Sharing out the kinetic energy in H₁₃¹²⁺ as a centred icosahedron

Nucleus 1 (charge 1) is at the origin; nuclei 2–13 (charge 1) are 2.5 from the origin along the cyclic shifts of (0,±2,±(√5+1)). They are held fixed. An electron in ℝ³, at distances r₁, …, r₁₃ from them, has H = −½Δ − 1/r₁ − … − 1/r₁₃ in atomic units. How well do fragments of fewer than 13 nuclei bound its ground energy E from below?

Bounds are rounded outwards (lower ones down, upper ones up). Gaps, and the percentages of them closed, come from the printed bounds.

The point group Ih makes the sites within {2–13} equivalent. The distances are
site | to 1 | to 2–13
1 | – | 2.5 (×12)
2 | 2.5 | 2.63 (×5), 4.25 (×5), 5

If H is an average of Hamiltonians with charges on fewer sites, E is at least the average of their ground energies, since H's ground state is a trial state for each of these fragments. If each fragment's weight is shared among its images under Ih, it's enough to match the total charges 1 on {1} and 12 on {2–13}. Single atoms do best with charge 13 each and the weights 1/13 and 12/13, which gives E ≥ −84.5. For more sites, a search with linear programs picks weights, and charges in steps of 1. Beyond pairs it skips some sets of sites, favouring the most spread out. Pairs are certified in spheroidal coordinates, larger fragments by Birman–Schwinger.

With nearest-neighbour pairs:
−½Δ − 10/r₁ − 12/r₂ (sites 2.5 apart) ≥ −76.01, weight 1/10
−½Δ − 12/r₂ ≥ −72, weight 9/10
The charges add up: (1/10)(10) = 1 on {1}; (1/10)(12) + (9/10)(12) = 12 on {2–13}. So E ≥ −(1/10)(76.01) − (9/10)(72) ≥ −72.41.

With all pairs:
−½Δ − 7/r₁ − 7/r₂ (sites 2.5 apart) ≥ −27.31, weight 1/7
−½Δ − 6/r₂ − 6/r₅ (sites 5 apart) ≥ −19.21, weight 1/2
−½Δ − 7/r₂ − 7/r₅ ≥ −25.91, weight 5/14
The charges add up: (1/7)(7) = 1 on {1}; (1/7)(7) + (1/2)(12) + (5/14)(14) = 12 on {2–13}. So E ≥ −(1/7)(27.31) − (1/2)(19.21) − (5/14)(25.91) ≥ −22.76.

With triples:
−½Δ − 5/r₁ − 5/r₂ − 5/r₅ (sites 2.5, 2.5, 5 apart) ≥ −16.79, weight 1/5
−½Δ − 4/r₂ − 4/r₃ − 4/r₇ (sites 4.25, 4.25, 4.25 apart) ≥ −10.19, weight 2/3
−½Δ − 5/r₂ − 5/r₃ − 5/r₇ ≥ −15.54, weight 2/15
The charges add up: (1/5)(5) = 1 on {1}; (1/5)(10) + (2/3)(12) + (2/15)(15) = 12 on {2–13}. So E ≥ −(1/5)(16.79) − (2/3)(10.19) − (2/15)(15.54) ≥ −12.23.

With quadruples:
−½Δ − 4/r₁ − 4/r₂ − 4/r₃ − 4/r₇ (sites 2.5, 2.5, 2.5, 4.25, 4.25, 4.25 apart) ≥ −12.98, weight 1/4
−½Δ − 3/r₂ − 3/r₃ − 3/r₄ − 3/r₅ (sites 4.25, 2.63, 5, 5, 2.63, 4.25 apart) ≥ −7.11, weight 3/4
The charges add up: (1/4)(4) = 1 on {1}; (1/4)(12) + (3/4)(12) = 12 on {2–13}. So E ≥ −(1/4)(12.98) − (3/4)(7.11) ≥ −8.58.

All 13 nuclei together, with 20 Sturmian shells each, give −5.2703 ≤ E ≤ −5.2684 in 1.9 s. Gaps are measured from −5.2684.
fragments | site sets tried | lower | gap/(−E) | previous gap closed | added time
atoms | 2 | −84.5 | 1504% | – | –
nearest-neighbour pairs | 1 | −72.41 | 1274% | 15% | 0.3 s
all pairs | 4 | −22.76 | 332% | 74% | 0.4 s
triples | 7 | −12.23 | 132% | 60% | 8.8 s
quadruples | 7 | −8.58 | 63% | 52% | 20 s

By weight, the chosen pairs are 4.64 apart, against 3.42 over all 78 pairs. Searching again without one pair and its equivalents takes −22.76 to −25.71 for {1,2} and −22.96 for {2,5}. The pair bound lets each fragment choose its own state, with these uncertified moments:
state | ⟨−½Δ⟩ | ⟨1/r⟩ at 1 | ⟨1/r⟩ at 2–13
{1,2}, charges 7, 7 | 24.5 | 3.70 | 3.70
{2,5}, charges 6, 6 | 18.0 | – | 3.10
{2,5}, charges 7, 7 | 24.5 | – | 3.60
all 13 | 0.64 | 1.10 | 0.400
On average they pay 21.3 of kinetic energy for 44.1 of attraction, where the real state pays 0.64 for 5.9.

The nuclei repel by at least 24.46, so the −22.76 from all pairs, unlike the atoms' bound, puts this geometry above −0.5, the energy of hydrogen and 12 distant bare nuclei.